Completing the square for a cosh-type well in three-dimensional hyperbolic space

(a) A particle in three-dimensional hyperbolic space of curvature −1 has H = −∇² + V with V = (1/2) cosh²r + 6 sech⁶r (ħ²/2m = 1), where r is the distance from a fixed point. E₀ is its lowest energy. Bound E₀ from below by factorizing H, and from above by a trial state.
(b) As in (a), with V = 2 cosh²r + 6 sech⁶r.

Bounds are rounded outwards (lower ones down, upper ones up). Gaps, and the percentages by which bounds miss, come from the rounded numbers as printed.

(a) The ground state has no node, so work among radial states. Here ∇²ψ = ψ″ + 2ψ′ coth r, with weight sinh²r. Put y = sech²r ∈ (0, 1], so that y′ = −2y tanh r, tanh²r = 1 − y and V = 1/(2y) + 6y³.

For real W(r), integrating ‖ψ′ + Wψ‖² by parts gives H = A†A + U, with A = d/dr + W and U = V + div W − W², where div W = W′ + 2W coth r. As A†A ≥ 0, E₀ ≥ inf U, and a number lies under U if the difference can be written with no negative term.

With W = a tanh r, U = 1/(2y) + 2a − a² + (a² + a)y + 6y³, and inf U is largest near a = 1.62. For W = 2 tanh r,
  div W = 4 + 2y and W² = 4 − 4y
  U = 1/(2y) + 6y + 6y³
  y(U − 7/2) = 1/2 − 7y/2 + 6y² + 6y⁴ = y(y − 1/3)²(4 + 6y) + 8(y − 1/4)² + y/18 ≥ 0
so E₀ ≥ 7/2 = 3.5.

With W = (a + by) tanh r, U = 1/(2y) + 2a − a² + (a² − 2ab + a)y + (2ab − b² + 3b)y² + (b² + 6)y³, and inf U is largest near a = 2.41 and b = −2.92. For W = (5/2 − 3y) tanh r,
  div W = 5 + 5y/2 − 9y² and W² = 25/4 − 85y/4 + 24y² − 9y³
  U = 1/(2y) − 5/4 + 95y/4 − 33y² + 15y³
  y(U − 19/4) = 1/2 − 6y + 95y²/4 − 33y³ + 15y⁴ = (y − 1/5)²[15(y − 9/10)² + 1/5] + 3/500 + y/50 ≥ 0
so E₀ ≥ 19/4 = 4.75.

Upper bound. The mean energy of any trial state is at least E₀. The state ψ = (sech r)^a has ⟨yⁿ⁺¹⟩/⟨yⁿ⟩ = 2(a + n − 1)/(2a + 2n + 1), and kinetic energy 3a²/(2a + 1). So ⟨H⟩ = 3a²/(2a + 1) + (2a − 1)/(4(a − 2)) + 48a(a + 1)(a − 1)/((2a + 1)(2a + 3)(2a + 5)), which has a minimum near a = 2.59, and a = 3 gives E₀ ≤ 27/7 + 5/4 + 128/77 = 2085/308 < 6.77.

A more flexible state does better. Take ψ = (1 − 3y/4)φ with φ = sech³r, so that ψ′/φ = (15y/4 − 3) tanh r. Averaging over the normalized φ², ⟨yⁿ⁺¹⟩/⟨yⁿ⟩ = 2(n + 2)/(2n + 7), so ⟨1/y⟩ = 5/2, ⟨y⟩ = 4/7, ⟨y²⟩ = 8/21, ⟨y³⟩ = 64/231, ⟨y⁴⟩ = 640/3003 and ⟨y⁵⟩ = 512/3003. Then
  norm = ⟨1 − 3y/2 + 9y²/16⟩ = 1 − 6/7 + 3/14 = 5/14
  kinetic = ⟨9 − 63y/2 + 585y²/16 − 225y³/16⟩ = 9 − 18 + 195/14 − 300/77 = 159/154
  potential = ⟨1/(2y) − 3/4 + 9y/32 + 6y³ − 9y⁴ + 27y⁵/8⟩ = 5/4 − 3/4 + 9/56 + 128/77 − 1920/1001 + 576/1001 = 7851/8008
and E₀ ≤ (159/154 + 7851/8008)/(5/14) = 16119/2860 < 5.64.

So 4.75 ≤ E₀ ≤ 5.64, a gap of 24% of the zero-point energy (3.72). Numerically (uncertified) E₀ ≈ 5.349. On the same scale the lower bounds 3.50 and 4.75 miss it by 50% and 16%, and the upper bounds 6.77 and 5.64 by 38% and 7.8%. In the numerical state, and for the last W, ⟨A†A⟩ makes up 26% of E₀ − 19/4 and ⟨U − 19/4⟩ the other 74%.

(b) Put y = sech²r ∈ (0, 1], so that y′ = −2y tanh r, tanh²r = 1 − y and V = 2/y + 6y³.

With W = a tanh r, U = 2/y + 2a − a² + (a² + a)y + 6y³, and inf U is largest near a = 2.17. For W = 2 tanh r,
  div W = 4 + 2y and W² = 4 − 4y
  U = 2/y + 6y + 6y³
  y(U − 192/25) = 2 − 192y/25 + 6y² + 6y⁴ = 6(y² − 1/5)² + (42/5)(y − 16/35)² + 4/875 ≥ 0
so E₀ ≥ 192/25 = 7.68.

With W = (a + by) tanh r, U = 2/y + 2a − a² + (a² − 2ab + a)y + (2ab − b² + 3b)y² + (b² + 6)y³, and inf U is largest near a = 3.64 and b = −3.22. For W = (19/5 − 17y/5) tanh r,
  div W = 38/5 + 19y/5 − 51y²/5 and W² = 361/25 − 1007y/25 + 187y²/5 − 289y³/25
  U = 2/y − 171/25 + 1102y/25 − 238y²/5 + 439y³/25
  y(U − 46/5) = 2 − 401y/25 + 1102y²/25 − 238y³/5 + 439y⁴/25 = (1 − y)[(y − 1/3)²(266/15 − 439y/25) + (3/5)(y − 2/9)²] ≥ 0
so E₀ ≥ 46/5 = 9.2.

With W = (a + by + ky²) tanh r, U = 2/y + 2a − a² + (a² − 2ab + a)y + (2ab − 2ak − b² + 3b − 2k)y² + (2ak + b² − 2bk + 5k + 6)y³ + (2bk − k²)y⁴ + k²y⁵, and inf U is largest near a = 4.44, b = −5.70 and k = 2.15. For W = (13/3 − 11y/2 + 13y²/6) tanh r,
  div W = 26/3 + 13y/3 − 125y²/6 + 65y³/6 and W² = 169/9 − 598y/9 + 3481y²/36 − 2623y³/36 + 1027y⁴/36 − 169y⁵/36
  U = 2/y − 91/9 + 637y/9 − 4231y²/36 + 3229y³/36 − 1027y⁴/36 + 169y⁵/36
  y(U − 6848/729) = 2 − 14219y/729 + 637y²/9 − 4231y³/36 + 3229y⁴/36 − 1027y⁵/36 + 169y⁶/36 = (y − 2/3)²[(y − 1/3)²[(169/36)(y − 53/26)² + 2671/864] + (57121/2592)(y − 215/717)²] + 22/6561 ≥ 0
so E₀ ≥ 6848/729 > 9.39.

Upper bound. The state ψ = (sech r)^a has ⟨yⁿ⁺¹⟩/⟨yⁿ⟩ = 2(a + n − 1)/(2a + 2n + 1), and kinetic energy 3a²/(2a + 1). So ⟨H⟩ = 3a²/(2a + 1) + (2a − 1)/(a − 2) + 48a(a + 1)(a − 1)/((2a + 1)(2a + 3)(2a + 5)), which has a minimum near a = 3.20, and a = 3 gives E₀ ≤ 27/7 + 5 + 128/77 = 810/77 < 10.52.

A more flexible state does better. Take ψ = (1 − 3y/4)φ with φ = sech⁴r, so that ψ′/φ = (9y/2 − 4) tanh r. Averaging over the normalized φ², ⟨yⁿ⁺¹⟩/⟨yⁿ⟩ = 2(n + 3)/(2n + 9), so ⟨1/y⟩ = 7/4, ⟨y⟩ = 2/3, ⟨y²⟩ = 16/33, ⟨y³⟩ = 160/429, ⟨y⁴⟩ = 128/429 and ⟨y⁵⟩ = 1792/7293. Then
  norm = ⟨1 − 3y/2 + 9y²/16⟩ = 1 − 1 + 3/11 = 3/11
  kinetic = ⟨16 − 52y + 225y²/4 − 81y³/4⟩ = 16 − 104/3 + 300/11 − 1080/143 = 452/429
  potential = ⟨2/y − 3 + 9y/8 + 6y³ − 9y⁴ + 27y⁵/8⟩ = 7/2 − 3 + 3/4 + 320/143 − 384/143 + 2016/2431 = 15867/9724
and E₀ ≤ (452/429 + 15867/9724)/(3/11) = 78337/7956 < 9.85.

So 9.39 ≤ E₀ ≤ 9.85, a gap of 9.1% of the zero-point energy (5.07). Numerically (uncertified) E₀ ≈ 9.688. On the same scale the lower bounds 7.68, 9.20 and 9.39 miss it by 40%, 9.6% and 5.9%, and the upper bounds 10.52 and 9.85 by 16% and 3.2%. In the numerical state, and for the last W, ⟨A†A⟩ makes up 20% of E₀ − 6848/729 and ⟨U − 6848/729⟩ the other 80%.